Casimir bounds for spins 1 on a triangular cupola

All 9 sites have spin s = 1. H = Σ J Sᵢ·Sⱼ over 15 bonds:
J = 2 on 1–2, 3–4, 5–6, 7–8, 7–9, 8–9
J = 1 on 1–6, 1–7, 2–3, 2–7, 3–8, 4–5, 4–8, 5–9, 6–9
Bound E₀, the lowest of its 19,683 energies, by splitting H into solvable pieces.

Bounds are rounded outwards (lower ones down, upper ones up). Gaps, the slack and its shares come from the printed numbers.

If H is a sum of pieces, E₀ is at least the sum of their lowest eigenvalues. S(A) sums the spins on the sites A, so S(A)² = Σ s(s+1) + 2Σ Sᵢ·Sⱼ. Two such spins of sizes a and b, coupled to c (written a ⊗ b → c), have S(A)·S(B) = [c(c+1) − a(a+1) − b(b+1)]/2. Images are under the 6 symmetries generated by (1 2)(3 6)(4 5)(8 9) and (1 3 5)(2 4 6)(7 8 9).

Minimizing each bond, E₀ ≥ −6×2×1×(1 + 1) − 9×1×(1 + 1) = −42. That would need S₇·S(1,2,8,9) = −4×2 = −8, below its minimum −5.

A star is a site with some of its neighbours. A linear program shares the couplings among stars:
  0.5 S₁·S(2,6,7) ≥ −0.5×1×(3 + 1) = −2; likewise S₂·S(1,3,7), S₃·S(2,4,8), S₄·S(3,5,8), S₅·S(4,6,9) and S₆·S(1,5,9)
  0.5 S₁·S(2,7) ≥ −0.5×1×(2 + 1) = −1.5; likewise S₂·S(1,7), S₃·S(4,8), S₄·S(3,8), S₅·S(6,9) and S₆·S(5,9)
  S₇·S(8,9) ≥ −1×(2 + 1) = −3; likewise S₈·S(7,9) and S₉·S(7,8)
Pairs in several pieces get their full J: 4×0.5 = 2 on 1–2; 2×0.5 = 1 on 1–6, 1–7; 2×1 = 2 on 7–8 (and pairs equivalent by symmetry). So E₀ ≥ −6×2 − 6×1.5 − 3×3 = −30. No weights do better: ⟨Sᵢ·Sⱼ⟩ = −2 on 1–2, 3–4, 5–6; −1 on 1–6, 1–7, 2–3, 2–7, 3–8, 4–5, 4–8, 5–9, 6–9; −1.5 on 7–8, 7–9, 8–9 obeys all such inequalities at this energy. But it makes S(7,8,9)² = 6 + 2×(−3×1.5) = −3, below its minimum 0.

Adding triangles:
  0.5 S₁·S(2,6) ≥ −0.5×1×(2 + 1) = −1.5; likewise S₂·S(1,3), S₃·S(2,4), S₄·S(3,5), S₅·S(4,6) and S₆·S(1,5)
  0.5 S(1,2,7)² ≥ 0; likewise S(3,4,8)² and S(5,6,9)²
  S(7,8,9)² ≥ 0
Pairs in several pieces get their full J: 1 + 2×0.5 = 2 on 1–2; 2×0.5 = 1 on 1–6 (and pairs equivalent by symmetry). Subtract the squares' s(s+1) terms, 7.5×2 = 15. So E₀ ≥ −6×1.5 − 15 = −24. Bicliques such as S(1,9)·S(6,7) gain nothing.

S(A)², S(B)² and S(A)·S(B) commute, so mixed pieces are solvable too, bonded or not:
  0.08 S₁·S(2,4,6,7) + 0.01 S(2,4,6,7)² is least at 1 ⊗ 4 → 3: 0.08×(−5) + 0.01×20 = −0.2 [6 images]
  0.8 S₇·S(1,2,8,9) + 0.2 S(1,2,8,9)² is least at 1 ⊗ 2 → 1: 0.8×(−3) + 0.2×6 = −1.2 [3 images]
  −0.42 S₇·S(3,4,5,6) + 0.2 S(3,4,5,6)² is least at 1 ⊗ 1 → 2: −0.42×1 + 0.2×2 = −0.02 [3 images]
  −0.28 S₁·S(3,4,5) + 0.11 S(3,4,5)² is least at 1 ⊗ 1 → 2: −0.28×1 + 0.11×2 = −0.06 [6 images]
  0.1 S₇·S(1,2) + 0.1 S(1,2)² is least at 1 ⊗ 1 → 0: 0.1×(−2) + 0.1×2 = 0 [3 images]
  −0.12 S₁·S₃ ≥ −0.12×1×1 = −0.12; likewise S₁·S₅, S₂·S₄, S₂·S₆, S₃·S₅ and S₄·S₆
Pairs in several pieces get their full J: 3×0.4 + 2×0.22 + 0.2 + 2×0.08 = 2 on 1–2; 0.4 + 0.22 + 3×0.02 − 0.12 − 2×0.28 = 0 on 1–3; 0.4 + 2×0.08 − 2×0.28 = 0 on 1–4; 0.4 + 2×0.22 + 2×0.08 = 1 on 1–6; 0.8 + 0.1 + 0.08 + 0.02 = 1 on 1–7; 0.4 + 0.02 − 0.42 = 0 on 1–8, 1–9; 2×0.8 + 0.4 = 2 on 7–8 (and pairs equivalent by symmetry). Subtract the squares' s(s+1) terms, 7.62×2 = 15.24. So E₀ ≥ −6×0.2 − 3×1.2 − 3×0.02 − 6×0.06 − 6×0.12 − 15.24 = −21.18.

Any state's mean energy bounds E₀ from above. A collinear state with 2, 4, 6, 7 down frustrates 2–7, 3–8, 5–9, 8–9 and gives −5×2 − 6×1 + 3×1 + 2 = −11. In a coupled state Sᵢ acts as gᵢS(A) (projection theorem), with g = 1 at first. Joining A to B adds the energy K times the product S(A)·S(B), where K = Σ J gᵢgⱼ over the bonds between them:
  Align S(1,3) to 2: g = 1/2.
  Align S(4,6) to 2: g = 1/2.
  S₇ with S₉, 1 ⊗ 1 → 1: product (2 − 2 − 2)/2 = −1, K = 2, energy −2; g scales by 1/2 and 1/2.
  S(4,6) with S₅, 2 ⊗ 1 → 1: product (2 − 6 − 2)/2 = −3, K = 1×(1/2) + 2×(1/2) = 1.5, energy −4.5; g scales by (6 − 3)/2 = 3/2 and −1/2.
  S(7,9) with S₈, 1 ⊗ 1 → 0: product (0 − 2 − 2)/2 = −2, K = 2×2×(1/2) = 2, energy −4.
  S(1,3) with S(4,5,6), 2 ⊗ 1 → 1: product (2 − 6 − 2)/2 = −3, K = 1×(1/2)×(3/4) + 2×(1/2)×(3/4) = 1.125, energy −3.375; g scales by (6 − 3)/2 = 3/2 and −1/2.
  S(1,3,4,5,6) with S₂, 1 ⊗ 1 → 0: product (0 − 2 − 2)/2 = −2, K = 2×(3/4) + 1×(3/4) = 2.25, energy −4.5.
So E₀ ≤ −2 − 2×4.5 − 4 − 3.375 = −18.375, with S = 0.

method | certified E₀ | relative gap to −19.801
15 bonds | ≥ −42.000 | 112%
+ 57 stars | ≥ −30.000 | 52%
+ 4 triangles | ≥ −24.000 | 21%
+ 3 bicliques | ≥ −24.000 | 21%
27 pieces as above | ≥ −21.180 | 7.0%
best mixed pieces found (<0.1 s) | ≥ −21.112 | 6.6%
SDP, ⟨O†O⟩ ≥ 0 for O linear in the spins (8 moments, <0.1 s) | ≥ −25.501 | 29%
SDP, O quadratic (132 moments, <0.1 s) | ≥ −20.253 | 2.3%
collinear | ≤ −11.000 | 44%
coupled | ≤ −18.375 | 7.2%
diagonalization (blocks ≤ 750, 0.5 s) | −19.802 to −19.801 | 0

Uncertified ⟨Sᵢ·Sⱼ⟩, averaged over images, in the ground state (coupled state in brackets): −1.609 (−1.375) on 1–2, −1.136 (−1.375) on 1–6, −0.151 (0.000) on 1–7, −0.972 (−1.000) on 7–8. The last split's slack, −19.801 + 21.18 = 1.379, divides among its pieces by how far their means in that state (from unrounded correlations) exceed their minima:
piece | mean | minimum | share with images
−0.28 S₁·S(3,4,5) + 0.11 S(3,4,5)² | 0.009 | −0.06 | 30%
−0.42 S₇·S(3,4,5,6) + 0.2 S(3,4,5,6)² | 0.064 | −0.02 | 18%
0.8 S₇·S(1,2,8,9) + 0.2 S(1,2,8,9)² | −1.131 | −1.2 | 15%
0.08 S₁·S(2,4,6,7) + 0.01 S(2,4,6,7)² | −0.167 | −0.2 | 14%
−0.12 S₁·S₃ | −0.092 | −0.12 | 12%
0.1 S₇·S(1,2) + 0.1 S(1,2)² | 0.048 | 0 | 10%
Rounding makes the shares total 99%.

Diagonalization finds S = 0 for the ground state. It puts other total spins, led by 1, above −18.771, so at least 1.03 higher.